Three lower bounds compared for a three-term power-law potential in two dimensions

(a) A particle in two dimensions has H = −∇² + V with V = r²/2 + 2r + 1/r² (ħ²/2m = 1). E₀ is its lowest energy. Bound E₀ by a solvable potential, by a factorization and by Temple's inequality.
(b) As in (a), with V = 9r² + 2r + 1/r².

Bounds are rounded outwards (lower ones down, upper ones up), and energy variances are rounded up. Gaps, percentages and ratios of misses come from the rounded numbers as printed.

(a) The ground state has no node, so work among radial states. Here ∇²ψ = ψ″ + ψ′/r, with weight r.

The Kratzer potential V₀ = 1/r² − 9/(2r) has levels eₙ = −81/(4(2n + 3)²). Since
  r(V − V₀ − 41/6) = r³/2 + 2r² − 41r/6 + 9/2 = (1/2)r(r − 1)² + 3(r − 11/9)² + 1/54 ≥ 0
min–max gives E₀ ≥ −9/4 + 41/6 = 55/12.

For real W(r), integrating ‖ψ′ + Wψ‖² by parts gives H = A†A + U, with A = d/dr + W and U = V + div W − W², where div W = W′ + W/r (it is enough to treat ψ that vanish near r = 0). As A†A ≥ 0, E₀ ≥ inf U, and a number lies under U if the difference can be written with no negative term. With W = kr + b + a/r, U = (1/2 − k²)r² + (2 − 2bk)r − 2ak − b² + 2k + (b − 2ab)/r + (1 − a²)/r², and inf U is largest near a = −1.00, b = 0.530 and k = 0.707. For W = 7r/10 + 1/2 − 1/r,
  div W = 7/5 + 1/(2r) and W² = 49r²/100 + 7r/10 − 23/20 − 1/r + 1/r²
  U = r²/100 + 13r/10 + 51/20 + 3/(2r)
  r(U − 267/50) = r³/100 + 13r²/10 − 279r/100 + 3/2 = (r − 1)²(r/100 + 1) + (8/25)(r − 5/4)² ≥ 0
so E₀ ≥ 267/50 = 5.34.

Let E₁ be the next level in this sector. The isotonic potential V₀ = 49r²/100 + 1/(4r²) has levels eₙ = (7/10)(4n + 3). Since
  r²(V − V₀ − 8/3) = r⁴/100 + 2r³ − 8r²/3 + 3/4 = (r − 1)²(r²/100 + 101r/50 + 9/350) + (2809/2100)(r − 39/53)² ≥ 0
min–max gives E₁ ≥ 49/10 + 8/3 = 227/30 > 15/2. If E₁ ≥ ρ, then (H − E₀)(H − ρ) ≥ 0, so a state of mean energy η < ρ and variance σ² gives Temple's bounds η − σ²/(ρ − η) ≤ E₀ ≤ η.

For ψ = (1 + 2r)φ with φ = r e^(−2r), (H − 6)ψ = (r³ + 9r²/2 − 18r + 10)φ. Averaging over the normalized φ², ⟨rⁿ⁺¹⟩/⟨rⁿ⟩ = (n + 4)/4, so ⟨r⟩ = 1, ⟨r²⟩ = 5/4, ⟨r³⟩ = 15/8, ⟨r⁴⟩ = 105/32, ⟨r⁵⟩ = 105/16 and ⟨r⁶⟩ = 945/64. Then
  ‖ψ‖² = ⟨4r² + 4r + 1⟩ = 5 + 4 + 1 = 10
  (ψ, (H − 6)ψ) = ⟨2r⁴ + 10r³ − 63r²/2 + 2r + 10⟩ = 105/16 + 75/4 − 315/8 + 2 + 10 = −33/16
  ‖(H − 6)ψ‖² = ⟨r⁶ + 9r⁵ − 63r⁴/4 − 142r³ + 414r² − 360r + 100⟩ = 945/64 + 945/16 − 6615/128 − 1065/4 + 1035/2 − 360 + 100 = 1715/128
so η = 6 + (−33/16)/10 = 927/160 and σ² = (1715/128)/10 − (33/160)² < 1.3. Thus E₀ ≥ 927/160 − 1.3/(15/2 − 927/160) = 16907/3360 > 5.03.

So 5.34 ≤ E₀ ≤ 5.80, a gap of 21% of the zero-point energy (2.20). Numerically (uncertified) E₀ ≈ 5.639. On the same scale the lower bounds 4.58, 5.34 and 5.03 miss it by 48%, 14% and 28%, and the upper by 7.3%. Here the factorization comes 0.609/0.299 ≈ 2.0 times closer than Temple's inequality.

(b) The isotonic potential V₀ = 9r² + 49/(64r²) has levels eₙ = 3(4n + 15/4). Since
  r²(V − V₀ − 11/6) = 2r³ − 11r²/6 + 15/64 = (r − 5/8)²(2r + 9/16) + (5/48)(r − 3/8)² ≥ 0
min–max gives E₀ ≥ 45/4 + 11/6 = 157/12.

With W = kr + b + a/r, U = (9 − k²)r² + (2 − 2bk)r − 2ak − b² + 2k + (b − 2ab)/r + (1 − a²)/r², and inf U is largest near a = −1.00, b = 0.160 and k = 3.00. For W = 3r + 1/6 − 1/r,
  div W = 6 + 1/(6r) and W² = 9r² + r − 215/36 − 1/(3r) + 1/r²
  U = r + 431/36 + 1/(2r)
  r(U − 107/8) = r² − 101r/72 + 1/2 = (r − 101/144)² + 167/20736 ≥ 0
so E₀ ≥ 107/8 > 13.37.

The isotonic potential V₀ = 9r² + 4/(9r²) has levels eₙ = 3(4n + 10/3). Since
  r²(V − V₀ − 12/5) = 2r³ − 12r²/5 + 5/9 = (r − 4/5)²(2r + 4/5) + 49/1125 ≥ 0
min–max gives E₁ ≥ 22 + 12/5 = 122/5.

For ψ = φ = r e^(−5r/2), (H + 25/4)ψ = (9r² + 2r + 15/(2r))φ. Averaging over the normalized φ², ⟨rⁿ⁺¹⟩/⟨rⁿ⟩ = (n + 4)/5, so ⟨1/r²⟩ = 25/6, ⟨1/r⟩ = 5/3, ⟨r⟩ = 4/5, ⟨r²⟩ = 4/5, ⟨r³⟩ = 24/25 and ⟨r⁴⟩ = 168/125. Then
  (ψ, (H + 25/4)ψ) = ⟨9r² + 2r + 15/(2r)⟩ = 36/5 + 8/5 + 25/2 = 213/10
  ‖(H + 25/4)ψ‖² = ⟨81r⁴ + 36r³ + 4r² + 135r + 30 + 225/(4r²)⟩ = 13608/125 + 864/25 + 16/5 + 108 + 30 + 1875/8 = 518999/1000
so η = −25/4 + 213/10 = 301/20 and σ² = 518999/1000 − (213/10)² < 65.4. Thus E₀ ≥ 301/20 − 65.4/(122/5 − 301/20) = 30127/3740 > 8.05.

So 13.37 ≤ E₀ ≤ 15.05, a gap of 26% of the zero-point energy (6.38). Numerically (uncertified) E₀ ≈ 13.511. On the same scale the lower bounds 13.08, 13.37 and 8.05 miss it by 6.8%, 2.2% and 86%, and the upper by 24%. Here the factorization comes 0.431/0.141 ≈ 3.1 times closer than the solvable potential.